Quantum bond vibrations in a C₁₇H₁₃⁺ skeleton with one five-membered ring and two six-membered rings

In a Su–Schrieffer–Heeger model without Coulomb terms, 16 π electrons in all, each of spin ½, move on 17 carbon atoms, bonded along 1–2–3–4–5–6–7–8–9–10–11–3, 4–8, 7–12–13–14–15–16–17–12. The one-electron matrix h has −t on each of the 19 bonds, and each t is the coordinate of its own untruncated oscillator, with the potential (t − 1)²/κ and the quantum ω. In units of an unstrained bond's hopping, κ = 0.5 and ω = 0.05. Enclose the ground energy E, counted from the free oscillators' zero-point energy.

Bounds are rounded outwards (lower ones down, upper ones up), and both terms of a bond's energy are rounded so as to lower it. The tables' gaps come from the printed numbers.

At t = 1, det(x + h) = (x − 1)(x + 1)(x² − 2)(x¹³ − 16x¹¹ + 95x⁹ − 2x⁸ − 261x⁷ + 16x⁶ + 340x⁵ − 40x⁴ − 195x³ + 34x² + 38x − 8). The occupied Hückel levels are −2.468, −2.091, −1.700, −1.414, −1.166, −1.000, −0.813, −0.650, which before rounding give −22.607. A Lewis structure that doubles 2–3, 4–5, 6–7, 8–9, 10–11, 12–17, 13–14, 15–16, at t = 1.5, gives E ≤ −8·2.5 = −20.

At any geometry the electrons' energy is at least −tr|X| − μ, with X = h − μ, and tr|X| ≤ tr(A + XA⁻¹X)/2 for every matrix A > 0. That is quadratic in the t's, so H lies above a set of softened harmonic oscillators. For μ = 0 and a diagonal A, each atom adds −A/2. A bond gains −ct², with c the mean of 1/A on its two atoms, and its ground energy is −c/(1 − κc) + (ω/2)(√(1 − κc) − 1).
A = 2, as in McClelland's bound, gives E ≥ −17·1 − 19(0.6667 + 0.0034) = −29.7319. Better, take A = 1.4 on the one atom with one bond, 1.9 on the eleven atoms with two bonds and 2.3 on the five atoms with three bonds:
one bond of type 1–2: c = 165/266, 1 − κc = 367/532, energy −0.8992 − 0.0043
seven bonds of type 2–2: c = 10/19, 1 − κc = 14/19, energy −0.7143 − 0.0036
seven bonds of type 2–3: c = 210/437, 1 − κc = 332/437, energy −0.6326 − 0.0033
four bonds of type 3–3: c = 10/23, 1 − κc = 18/23, energy −0.5556 − 0.0029
So E ≥ −(1·1.4 + 11·1.9 + 5·2.3)/2 − 1·0.9035 − 7·0.7179 − 7·0.6359 − 4·0.5585 = −29.5141.

From above, relaxing the bonds to t = 1 + κp, with p the bond order, moves the levels to −3.14, −2.72, −2.20, −1.87, −1.51, −1.35, −1.13, −0.91, at an elastic cost of 3.526. From the unrounded levels, that determinant gives E ≤ −26.112, and mixing in states with one phonon and one electron–hole pair gives E ≤ −26.140 (30 ms). The unrounded levels' HOMO–LUMO gap goes from 0.431 to 0.664. The tables give upper minus lower bound relative to the upper bound's gain over Hückel, here 3.533. The choice A = |X|, with μ at the Fermi level, makes the inequality exact at one geometry. At the relaxed one its diagonal is 1.35, 1.79, 2.00, 1.95, 1.61, 1.68, 1.87, 1.98, 1.71, 1.76, 1.71, 2.06, 1.71, 1.79, 1.74, 1.79, 1.71. The first two rows are worked above, and each later bound is a separate certificate with a full matrix A.
A | E ≥ | gap
a number | −29.7319 | 102%
by number of bonds | −29.5141 | 96%
|X| with every t ≈ 1.30 | −26.547 | 12%
|X| at the relaxed geometry | −26.245 | 3.0%
optimized (50 ms) | −26.241 | 2.9%

At the relaxed geometry the comparison potential touches the true one and is convex, so for classical nuclei that geometry is the global minimum (to 10⁻⁶ in energy). The optimized A leaves frequencies of 0.48 to 0.87 times ω. Against the determinant it loses 0.129, 2.5% of that in the potential's minimum and 97.5% in zero-point energy, while the phonon admixture gains 0.028. Uncertified:
bonds | Hückel p | relaxed t | mean t in the lower bound
1–2 | 0.86 | 1.45 | 1.45
2–3 | 0.46 | 1.20 | 1.20
3–4 | 0.58 | 1.31 | 1.30
3–11 | 0.51 | 1.26 | 1.26
4–5 | 0.45 | 1.20 | 1.21
4–8 | 0.54 | 1.27 | 1.27
5–6 | 0.70 | 1.37 | 1.36
6–7 | 0.58 | 1.28 | 1.27
7–8 | 0.37 | 1.17 | 1.18
7–12 | 0.48 | 1.25 | 1.24
8–9 | 0.66 | 1.34 | 1.34
9–10, 12–13, 12–17 | 0.57 | 1.28 | 1.28
10–11 | 0.73 | 1.37 | 1.37
13–14, 16–17 | 0.69 | 1.35 | 1.35
14–15, 15–16 | 0.64 | 1.32 | 1.32

one change | range of relaxed t | E ≥, relaxed A | E ≥, optimized A | E ≤ | gap
ω = 0.03 | as above | −26.192 | −26.190 | −26.129 | 1.7%
ω = 0.3 | as above | −26.905 | −26.812 | −26.256 | 15%
ω = 0.5 | as above | −27.434 | −27.222 | −26.329 | 24%
ω = 1 | as above | −28.754 | −28.148 | −26.471 | 43%
κ = 0.1 | 1.04 to 1.09 | −23.335 | −23.334 | −23.311 | 3.3%
κ = 0.2 | 1.07 to 1.18 | −24.062 | −24.061 | −24.017 | 3.1%
κ = 0.3 | 1.11 to 1.27 | −24.789 | −24.787 | −24.724 | 3.0%
κ = 1.2 | 1.37 to 2.13 | unstable | −31.378 | −31.134 | 2.9%
κ = 1.5 | 1.42 to 2.43 | unstable | −33.624 | −33.291 | 3.1%